A four-state model of the Cl–O midpoint density in chlorine dioxide, bounded by hand

Chlorine dioxide, ClO₂, lies in the yz plane, with z pointing from Cl along the bisector of its two equal bonds. It has Cl–O = 1.52 Å and ∠OClO = 118°. Take the Coulomb Hamiltonian Ĥ of 15 electrons (18 more are frozen) in 10 orbitals: 6a₁² 7a₁² 2b₁² 4b₂² 5b₂² 8a₁² 1a₂² 3b₁¹ of Hartree–Fock (ROHF) in cc-pVDZ, and the 2 virtual combinations closest to the STO-3G space. A is the Cl–O midpoint density, the density of all electrons halfway between those nuclei, averaged over the 2 such bonds (in a₀⁻³).

Keep only the ROHF determinant Φ and the normalized parts 5b₂ 1a₂ → 3b₁ 9a₁ of ĤΦ, 4b₂ → 6b₂ of AΦ and 8a₁ 1a₂ → 3b₁ 6b₂ of ĤΦ. In that order, rounding defines a finite model. With rows separated by semicolons, the energy above Φ's, in 0.01 Eh, is
H = [0, 12, 0, 12; 12, 66, 0, 16; 0, 0, 80, 11; 12, 16, 11, 76],
and A = 0.31488 + 0.001B, with
B = [0, 0, 16, 0; 0, −8, 0, 0; 16, 0, −35, 0; 0, 0, 0, −10].
Enclose ⟨B⟩ in the lowest eigenvector ψ of H, whose eigenvalue is E₀. Bounds are rounded outwards.

The bounds on s² and 2sΔ, and the second proof's energy U, are rounded up before they are used. Widths and the percentage come from the printed numbers.

Without its first row and column, H has Gershgorin discs that start at 66 − 16 = 50, 80 − 11 = 69 and 76 − 16 − 11 = 49. By interlacing, its second eigenvalue is at least β = 49. The discs of B give −51 ≤ B ≤ 16. A trial vector with mean energy U and variance σ² is within an angle of ψ whose sine s obeys s² ≤ σ²/(σ² + (β − U)²). If B has mean b and variance Δ² in it, splitting ψ along and across it gives b − 2sΔ − s²(b + 51) ≤ ⟨B⟩ ≤ b + 2sΔ + s²(16 − b).

Φ itself has U = b = 0, σ² = 12² + 12² = 288 and Δ² = 16² = 256. So s² ≤ 288/(288 + 49²) ≈ 0.108, 2sΔ ≤ 10.6, and ⟨B⟩ lies in [−17, 13].

First-order perturbation theory gives (1, −12/66, 0/80, −12/76), and 20 times that rounds to v = (20, −4, 0, −3). Then v·v = 425, Hv = (−84, −72, −33, −52) and Bv = (0, 32, 320, 30), so U = −1236/425 ≈ −2.9082, σ² = 16033/425 − U² ≈ 29.267, b = −218/425 ≈ −0.513 and Δ² = 104324/425 − b² ≈ 245.2. So s² ≤ 29.267/(29.267 + 51.908²) ≈ 0.0108, 2sΔ ≤ 3.26, and ⟨B⟩ lies in [−4.4, 3.0].

Correcting each entry but the first by its residual over H_ii − U gives (20, −4 + 83.6/68.9, 33/82.9, −3 + 60.7/78.9), and 5 times that rounds to v = (100, −14, 2, −11). Then v·v = 10321, Hv = (−300, 100, 39, 162) and Bv = (32, 112, 1530, 110), so U = −33104/10321 ≈ −3.20744, σ² = 127765/10321 − U² ≈ 2.0915, b = 3482/10321 ≈ 0.337 and Δ² = 2366568/10321 − b² ≈ 229.2. So s² ≤ 2.0915/(2.0915 + 52.207²) ≈ 0.000767, 2sΔ ≤ 0.839, and ⟨B⟩ lies in [−0.6, 1.2].

A second proof needs no gap. If H + λB − L is positive, its mean in ψ gives λ⟨B⟩ ≥ L − E₀ ≥ L − U, with U = −3.207 from the last v. Each L is just under the lowest eigenvalue of H + λB, found numerically, at the best of 12 round λ of each sign. For λ = 0.1 and L = −3.24 that matrix is [3.24, 12, 1.6, 12; 12, 68.44, 0, 16; 1.6, 0, 79.74, 11; 12, 16, 11, 78.24]. Eliminating from the last row up, exactly but shown rounded, leaves [1.3995, 9.546, −0.0871; 9.546, 65.168, −2.2495; −0.0871, −2.2495, 78.1935], then [1.3994, 9.5435; 9.5435, 65.1033], and finally 1.3994 − 9.5435²/65.1033 ≈ 0.0004. All pivots are positive, so ⟨B⟩ ≥ (−3.24 + 3.207)/0.1 = −0.33.

For λ = −0.1 and L = −3.276 that matrix is [3.276, 12, −1.6, 12; 12, 70.076, 0, 16; −1.6, 0, 86.776, 11; 12, 16, 11, 80.276]. Eliminating from the last row up, exactly but shown rounded, leaves [1.4822, 9.6083, −3.2443; 9.6083, 66.887, −2.1924; −3.2443, −2.1924, 85.2687], then [1.3587, 9.5248; 9.5248, 66.8306], and finally 1.3587 − 9.5248²/66.8306 ≈ 0.001. All pivots are positive, so ⟨B⟩ ≤ (−3.276 + 3.207)/(−0.1) = 0.69.

The second proof's interval is 1.8 times narrower than the first proof's best. Together they put ⟨B⟩ in [−0.33, 0.69], and this model's ⟨A⟩ in [0.31455, 0.31557] a₀⁻³. Diagonalization (uncertified) gives E₀ = −3.229, a second eigenvalue of 52.6 against β = 49, and ⟨B⟩ = 0.188, of whose size the width is 543%. With all ²B₁ states of these orbitals, ⟨A⟩ would be 0.3108; the bounds cover neither the truncation nor the rounding.